The equation of state of the Hubbard model with exchange on the square-octagon lattice

Spin-½ electrons move on an infinite two-dimensional lattice with sites A, B, C and D in each cell. Each cell's bonds, with the far end's cell offset in brackets, are of two types:
  α (in squares): A–B, A–D, B–C, C–D, with t = 1, J = 0.4
  β (between squares): A–C(1,0), B–D(0,1), with t = 0.5, J = 0.1
Each site has three bonds.

  H = Σ_bonds [−t T_ij + J S_i·S_j] + Σ_sites U d_i,

with T_ij = Σ_σ (c†_iσ c_jσ + h.c.), n_i = n_i↑ + n_i↓, d_i = n_i↑ n_i↓ and S_i the spin at i. Here U = 8. Let e(n) be the ground-state energy per site at n electrons per site. What do bounds on it prove about the chemical potential, the charge gap at n = 1/2 and phase separation?

Bounds are rounded outwards (lower ones down, upper ones up), and the lines' intercepts down; a tiny safety margin can shift even round values. Percentages come from the printed numbers.

Lower bounds come from Anderson's argument. In a symmetry-averaged state equivalent terms have equal means, so one cell of H − μ Σ n_i has the same mean as any cluster operator h with the same total coefficient for each type of term. That mean is at least the lowest level of h over all particle numbers. All sites are equivalent. The coefficients are optimized on the sites A00 B00 C00 D01, and then on A01 B10 A11 B11 C11 D11 D12 C21, in 3 s a point. Sites are named by position, so B10 is site B of cell (1,0). Upper bounds are from mean-field states or strips in matrix-product states of bond dimension up to 64. The gap between the two is given relative to the energy that the upper bound gains over uncorrelated sites, filled at random so as to minimize just the on-site terms.

At n = 1/2, with sites numbered from 1 as listed, the coefficients on four sites, at μ = −0.52, round to
  h = −4(T_12 + T_23)/2 − T_24 + 1.6(S_1·S_2 + S_2·S_3)/2 + 0.2 S_2·S_4 + 11.81(d_1 + d_3)/2 + 17.52 d_2 + 2.67 d_4 + 0.57(n_1 + n_3)/2 + 1.88 n_2 − 0.37 n_4.
With 0, 1, 2, … electrons the lowest levels are about 0.00, −2.08, −3.204, −3.13, −1.44, 1.12, 6.96, 16.13, 36.16. The proved minimum gives e ≥ [−3.2037 − 0.52 × 2]/4 ≥ −1.061.

The table's other lower bounds, including all those on 8 sites, come from separate certificates that are not shown. Unless stated otherwise, what follows uses the better lower bound in each row. Each certificate holds at every density, as a line of slope μ below e(n).
n | lower bound, 4 sites | lower bound, 8 sites | upper bound | uncorrelated sites | gap | the better bound's line
1/4 | −0.626 | −0.588 | −0.528 | 0 | 11% | −0.123 − 1.861n
1/2 | −1.061 | −0.894 | −0.865 | 0 | 3.4% | −0.716 − 0.356n
3/4 | −1.010 | −0.805 | −0.703 | 0 | 15% | −1.357 + 0.736n
1 | −0.630 | −0.538 | −0.526 | 0 | 2.3% | −4.55 + 4.012n
5/4 | 0.990 | 1.195 | 1.293 | 2.000 | 14% | −7.839 + 7.227n
Exactly, e(0) = 0 and e(2) = 8.

Since e is convex, its slopes on either side of n lie between those of any chords to a lower and a higher density. The best chords give:
  n = 1/4: μ ≥ (−0.588 − 0)/0.25 ≥ −2.36 and μ ≤ (−0.865 + 0.588)/0.25 ≤ −1.10
  n = 1/2: μ ≥ (−0.894 + 0.528)/0.25 ≥ −1.47 and μ ≤ (−0.526 + 0.894)/0.5 ≤ 0.74
  n = 3/4: μ ≥ (−0.805 + 0.865)/0.25 ≥ 0.24 and μ ≤ (−0.526 + 0.805)/0.25 ≤ 1.12
  n = 1: μ ≥ (−0.538 + 0.703)/0.25 ≥ 0.66 and μ ≤ (1.293 + 0.538)/0.25 ≤ 7.33
  n = 5/4: μ ≥ (1.195 + 0.526)/0.25 ≥ 6.88 and μ ≤ (8 − 1.195)/0.75 ≤ 9.08
The charge gap at n = 1/2, the jump of the slope, is at most 0.74 + 1.47 = 2.21. Chords cannot show that it is positive.

If two densities coexist, e is linear between them. That rules out these pairs, and any that enclose them:
  0 and 1/2: mixed with weights 1/2 and 1/2, they have energy at least −0.447, but e(1/4) ≤ −0.528;
  1/4 and 3/4: mixed with weights 1/2 and 1/2, they have energy at least −0.697, but e(1/2) ≤ −0.865;
  3/4 and 5/4: mixed with weights 1/2 and 1/2, they have energy at least 0.195, but e(1) ≤ −0.526;
  1 and 2: mixed with weights 3/4 and 1/4, they have energy at least 1.596, but e(5/4) ≤ 1.293.

At a given μ the density minimizes e − μn. A line a + sn and a trial value Φ of e − μn then require a + (s − μ)n ≤ Φ.
  At μ = 0 the state with n = 1/2 reaches −0.865, so n ≥ (−0.865 + 0.716)/(−0.356) ≥ 0.41 and n ≤ (−0.865 + 1.357)/0.736 ≤ 0.67.
  At μ = 2 the state with n = 1 reaches −2.526, so n ≥ (−2.526 + 1.357)/(0.736 − 2) ≥ 0.92 and n ≤ (−2.526 + 4.550)/(4.012 − 2) ≤ 1.01.
  At μ = 3.5 the state with n = 1 reaches −4.026, so n ≥ (−4.026 + 1.357)/(0.736 − 3.5) ≥ 0.96 and n ≤ (−4.026 + 7.839)/(7.227 − 3.5) ≤ 1.03.
  At μ = 5.5 the state with n = 1 reaches −6.026, so n ≥ (−6.026 + 4.550)/(4.012 − 5.5) ≥ 0.99 and n ≤ (−6.026 + 7.839)/(7.227 − 5.5) ≤ 1.05.